A lower bound worked in full for cyclic B₃⁻, (4e, 4o)

The model geometry is D3h, with these bond lengths in Å: B1–B2, B1–B3, B2–B3 1.56. H is the Coulomb Hamiltonian of 4 electrons in the 4 natural orbitals of a ¹A₁ CASSCF/cc-pVDZ solution, with 6 inner orbitals (4 a₁, 2 b₂) kept full.

Orbitals (C2v labels; main atomic weights):
1 (a₁): σ(B1–B2, B1–B3); B2/B3 2p 42%, B1 2s 42%
2 (b₁): π(B–B); B2/B3 2p 67%, B1 2p 33%
3 (b₁): π*(B1–B2, B1–B3); B1 2p 66%, B2/B3 2p 31%
4 (a₂): π*(B2–B3); B2/B3 2p 96%

With E_pq = Σ_σ a†_pσ a_qσ, and leaving out the constant energy of the nuclei and inner orbitals, H = Σ h_pq E_pq + ½ Σ (pq|rs)(E_pq E_rs − δ_qr E_ps). The integrals below, rounded to whole millihartrees (mEh), define this finite model, whose lower bounds say nothing about the continuum. Those not related to them by permutation symmetry are zero.
h₁₁ = −1172, h₂₂ = −1088, h₃₃ = −838, h₄₄ = −758, h₂₃ = −56
(11|11) = 364, (22|22) = 359, (33|33) = 386, (44|44) = 387, (11|22) = 316, (11|33) = 356, (11|44) = 294, (22|33) = 346, (22|44) = 352, (33|44) = 317
(12|12) = 21, (13|13) = 51, (14|14) = 6, (23|23) = 75, (24|24) = 78, (34|34) = 28
(11|23) = 39, (12|13) = 19, (22|23) = −3, (23|33) = 42, (23|44) = −40, (24|34) = −37

Enclose its lowest singlet energy E by a trial state and a certificate short enough to check.

Energy bounds are rounded outwards (lower ones down, upper ones up), and floors on eigenvalues and the certificate's constant are rounded down. Gaps come from the printed energies.

The determinant Φ with occupations |2200⟩ has E₀ = 2h₁₁ + 2h₂₂ + (11|11) + (22|22) + 4(11|22) − 2(12|12) = −2575. These orthogonal functions have its spin:
E₄₂²Φ/2, with coupling to Φ (24|24) = 78, lies −2h₂₂ + 2h₄₄ − (22|22) + (44|44) − 4(11|22) + 4(11|44) + 2(12|12) − 2(14|14) = 630 above it
E₃₂²Φ/2, with coupling to Φ (23|23) = 75, lies −2h₂₂ + 2h₃₃ − (22|22) + (33|33) − 4(11|22) + 4(11|33) + 2(12|12) − 2(13|13) = 627 above it
E₃₁²Φ/2, with coupling to Φ (13|13) = 51
On Φ and these, H − E₀ has the lower triangle [0; 78, 630; 75, 28, 627; 51, 0, 21, 702]. The coefficients 1, −0.12, −0.11, −0.07 give E ≤ −2575 − 21.1989/1.0314 ≤ −2595.55. Full CI, which is numerically exact, gives E ≤ −2595.721, so the correlation energy E₀ − E is 20.721 mEh.

On 4 electrons, H is a sum over pairs of K = (h + h′)/3 + v, where h and h′ act on the pair's two electrons and v is their repulsion. A singlet has on average 3 singlet and 3 triplet pairs. Each costs at least K's lowest eigenvalue for its spin (the D condition). The normalized pair 11 has 2×(−1172)/3 + 364 = −417.3, and 12 has (−1172 − 1088)/3 + 316 ± 21. Here are K's blocks, as rounded lower triangles, each with a floor on its eigenvalues that was proved by exact elimination.
Singlet 11, 22, 23, 33, 44: [−417.3; 21.0, −366.3; 26.9, −30.6, −221.0; 51.0, 75.0, 33.0, −172.7; 6.0, 78.0, −52.3, 28.0, −118.3] ≥ −432.8
Singlet 12, 13: [−416.3; 39.3, −263.0] ≥ −425.9
Singlet 14: at least −343.4
Singlet 24, 34: [−185.3; −95.7, −187.0] ≥ −281.9
Triplet 12, 13: [−458.3; 1.3, −365.0] ≥ −458.4
Triplet 14: at least −355.4
Triplet 23: −371.0
Triplet 24, 34: [−341.3; −21.7, −243.0] ≥ −345.9
So E ≥ −3×432.8 − 3×458.4 = −2673.6, a gap of 376% of the correlation energy.

Holes give the Q condition. The full shell has the Fock elements F₁₁ = −1172 + 364 + 2×316 − 21 + 2×356 − 51 + 2×294 − 6 = 1046, F₂₂ = −1088 + 359 + 2×316 − 21 + 2×346 − 75 + 2×352 − 78 = 1125, F₃₃ = −838 + 386 + 2×356 − 51 + 2×346 − 75 + 2×317 − 28 = 1432, F₄₄ = −758 + 387 + 2×294 − 6 + 2×352 − 78 + 2×317 − 28 = 1443 and F₂₃ = −1, and the energy tr(h + F) = 1190. Its 4 holes have −F for h and the same repulsion, and form 3 singlet and 3 triplet pairs.
Singlet 11, 22, 23, 33, 44: [−333.3; 21.0, −391.0; 26.9, −3.8, −431.3; 51.0, 75.0, 59.9, −568.7; 6.0, 78.0, −52.3, 28.0, −575.0] ≥ −632.7
Singlet 12, 13: [−386.7; 58.3, −419.0] ≥ −463.4
Singlet 14: at least −529.7
Singlet 24, 34: [−426.0; −76.7, −613.3] ≥ −640.8
Triplet 12, 13: [−428.7; 20.3, −521.0] ≥ −525.3
Triplet 14: at least −541.7
Triplet 23: at least −581.4
Triplet 24, 34: [−582.0; −2.7, −669.3] ≥ −669.5
So E ≥ 1190 − 3×640.8 − 3×669.5 = −2740.9, a gap of 701%.

Subtracting squares first does better. Let γ_pq = ⟨E_pq⟩ and Γ_pq,rs = Σ_στ ⟨a†_pσ a†_qτ a_sτ a_rσ⟩ = Γ_qp,sr = Γ_rs,pq in a real state, so that ⟨H⟩ = Σ h_pq γ_pq + ½ Σ (pr|qs) Γ_pq,rs. ‖B‖² is ⟨B†B⟩ summed over any spin components, P†_pq = a†_p↑a†_q↓ + a†_q↑a†_p↓ (one term if p = q), and σ_pq = a†_p σ a_q with Pauli's matrices.
s₁ = ‖P†₁₃ + 0.48P†₁₂‖² = 2.4608 − 1.2304γ₁₁ − 0.2304γ₂₂ − γ₃₃ − 0.96γ₂₃ + 0.2304Γ₁₂,₁₂ + 0.2304Γ₁₂,₂₁ + Γ₁₃,₁₃ + Γ₁₃,₃₁ + 0.96Γ₁₂,₁₃ + 0.96Γ₁₂,₃₁
s₂ = ‖P†₂₂ + 0.12P†₄₄ + 0.11P†₃₃ + 0.08P†₁₁‖² = 1.0329 − 0.0064γ₁₁ − γ₂₂ − 0.0121γ₃₃ − 0.0144γ₄₄ + 0.0032Γ₁₁,₁₁ + 0.5Γ₂₂,₂₂ + 0.00605Γ₃₃,₃₃ + 0.0072Γ₄₄,₄₄ + 0.08Γ₁₁,₂₂ + 0.0088Γ₁₁,₃₃ + 0.0096Γ₁₁,₄₄ + 0.11Γ₂₂,₃₃ + 0.12Γ₂₂,₄₄ + 0.0132Γ₃₃,₄₄
s₃ = ‖σ₂₂ + 0.38σ₂₃ − 0.05σ₃₂‖² = 3.0075γ₂₂ + 0.4332γ₃₃ + 2.28γ₂₃ − 3Γ₂₂,₂₂ − 0.2938Γ₂₃,₂₃ − 0.1469Γ₂₃,₃₂ − 1.98Γ₂₂,₂₃ + 0.114Γ₂₂,₃₃
s₄ = ‖σ₂₄ + 0.33σ₃₄ + 0.29σ₄₃ − 0.12σ₄₂‖² = 0.0432γ₂₂ + 0.2523γ₃₃ + 3.3267γ₄₄ − 0.2088γ₂₃ − 2.0288Γ₂₄,₂₄ − 1.0144Γ₂₄,₄₂ − 0.386Γ₃₄,₃₄ − 0.193Γ₃₄,₄₃ + 0.72Γ₂₂,₄₄ − 1.5024Γ₂₃,₄₄ − 1.1808Γ₂₄,₃₄ − 0.5904Γ₂₄,₄₃ − 0.5742Γ₃₃,₄₄
s₅ = ‖σ₁₁ + 0.03σ₄₄‖² = 3γ₁₁ + 0.0027γ₄₄ − 3Γ₁₁,₁₁ − 0.06Γ₁₄,₁₄ − 0.12Γ₁₄,₄₁ − 0.0027Γ₄₄,₄₄
s₆ = ‖σ₃₃ − 0.29σ₂₂‖² = 0.2523γ₂₂ + 3γ₃₃ − 0.2523Γ₂₂,₂₂ + 0.58Γ₂₃,₂₃ + 1.16Γ₂₃,₃₂ − 3Γ₃₃,₃₃
s₇ = ‖P†₁₁ + 0.07P†₃₃ + 0.06P†₂₃‖² = 1.0121 − γ₁₁ − 0.0036γ₂₂ − 0.0085γ₃₃ − 0.0084γ₂₃ + 0.5Γ₁₁,₁₁ + 0.0036Γ₂₃,₂₃ + 0.0036Γ₂₃,₃₂ + 0.00245Γ₃₃,₃₃ + 0.12Γ₁₁,₂₃ + 0.07Γ₁₁,₃₃ + 0.0084Γ₂₃,₃₃

In ⟨H⟩ − 39.5s₁ − 216s₂ − 26s₃ − 50s₄ − 41.5s₅ − 53.5s₆ − 290.6s₇, these coefficients change:
constant: −2.4608×39.5 − 1.0329×216 − 1.0121×290.6 ≥ −614.43
γ₁₁: −1172 + 1.2304×39.5 + 0.0064×216 − 3×41.5 + 290.6 ≈ −955.92
γ₂₂: −1088 + 0.2304×39.5 + 216 − 3.0075×26 − 0.0432×50 − 0.2523×53.5 + 0.0036×290.6 ≈ −955.71
γ₃₃: −838 + 39.5 + 0.0121×216 − 0.4332×26 − 0.2523×50 − 3×53.5 + 0.0085×290.6 ≈ −977.79
γ₄₄: −758 + 0.0144×216 − 3.3267×50 − 0.0027×41.5 ≈ −921.34
γ₂₃: −112 + 0.96×39.5 − 2.28×26 + 0.2088×50 + 0.0084×290.6 ≈ −120.48
Γ₁₁,₁₁: 182 − 0.0032×216 + 3×41.5 − 0.5×290.6 ≈ 160.51
Γ₁₂,₁₂: 316 − 0.2304×39.5 ≈ 306.9
Γ₁₂,₂₁: 21 − 0.2304×39.5 ≈ 11.9
Γ₁₃,₁₃: 356 − 39.5 = 316.5
Γ₁₃,₃₁: 51 − 39.5 = 11.5
Γ₁₄,₁₄: 294 + 0.06×41.5 = 296.49
Γ₁₄,₄₁: 6 + 0.12×41.5 = 10.98
Γ₂₂,₂₂: 179.5 − 0.5×216 + 3×26 + 0.2523×53.5 ≈ 163
Γ₂₃,₂₃: 346 + 0.2938×26 − 0.58×53.5 − 0.0036×290.6 ≈ 321.56
Γ₂₃,₃₂: 75 + 0.1469×26 − 1.16×53.5 − 0.0036×290.6 ≈ 15.71
Γ₂₄,₂₄: 352 + 2.0288×50 = 453.44
Γ₂₄,₄₂: 78 + 1.0144×50 = 128.72
Γ₃₃,₃₃: 193 − 0.00605×216 + 3×53.5 − 0.00245×290.6 ≈ 351.48
Γ₃₄,₃₄: 317 + 0.386×50 = 336.3
Γ₃₄,₄₃: 28 + 0.193×50 = 37.65
Γ₄₄,₄₄: 193.5 − 0.0072×216 + 0.0027×41.5 ≈ 192.06
Γ₁₁,₂₂: 21 − 0.08×216 = 3.72
Γ₁₁,₂₃: 38 − 0.12×290.6 ≈ 3.13
Γ₁₁,₃₃: 51 − 0.0088×216 − 0.07×290.6 ≈ 28.76
Γ₁₁,₄₄: 6 − 0.0096×216 ≈ 3.93
Γ₁₂,₁₃: 78 − 0.96×39.5 = 40.08
Γ₁₂,₃₁: 38 − 0.96×39.5 = 0.08
Γ₂₂,₂₃: −6 + 1.98×26 = 45.48
Γ₂₂,₃₃: 75 − 0.11×216 − 0.114×26 ≈ 48.28
Γ₂₂,₄₄: 78 − 0.12×216 − 0.72×50 = 16.08
Γ₂₃,₃₃: 84 − 0.0084×290.6 ≈ 81.56
Γ₂₃,₄₄: −74 + 1.5024×50 = 1.12
Γ₂₄,₃₄: −80 + 1.1808×50 = −20.96
Γ₂₄,₄₃: −74 + 0.5904×50 = −44.48
Γ₃₃,₄₄: 28 − 0.0132×216 + 0.5742×50 ≈ 53.86
Sharing each, unrounded, among its equal moments gives new integrals, and a new K.
Singlet 11, 22, 23, 33, 44: [−316.26; 3.72, −311.14; 2.21, 3.76, −307.22; 28.76, 48.28, 29.27, 51.10; 3.93, 16.08, 0.79, 53.86, −230.11] ≥ −318.51
Singlet 12, 13: [−318.41; 0.00, −316.57] ≥ −318.41
Singlet 14: at least −318.29
Singlet 24, 34: [−43.52; −52.80, −259.09] ≥ −271.34
Triplet 12, 13: [−342.21; −0.08, −339.57] ≥ −342.22
Triplet 14: at least −340.25
Triplet 23: at least −338.66
Triplet 24, 34: [−300.96; −8.32, −334.39] ≥ −336.35
So E ≥ −614.43 − 3×318.51 − 3×342.22 = −2596.62, a gap of 4.3%, and with the short trial state −2596.62 ≤ E ≤ −2595.55.

What each square buys, with the weights optimized afresh each time:
square | E ≥ with those up to it | E ≥ with all but it
s₁ | −2654.6 | −2616.3
s₂ | −2644.2 | −2638.6
s₃ | −2620.3 | −2638.4
s₄ | −2617.5 | −2606.8
s₅ | −2615.7 | −2617.0
s₆ | −2608.4 | −2609.4
s₇ | −2596.4 | −2608.4

A semidefinite program over all squares of aa, a†a† and a†a (DQG) certifies −2595.962 (a gap of 1.2%, in 0.02 s). Adding T1 and T2′, the sums of two squares of cubic operators whose three-electron terms cancel, gives −2595.723 (within 0.002 mEh).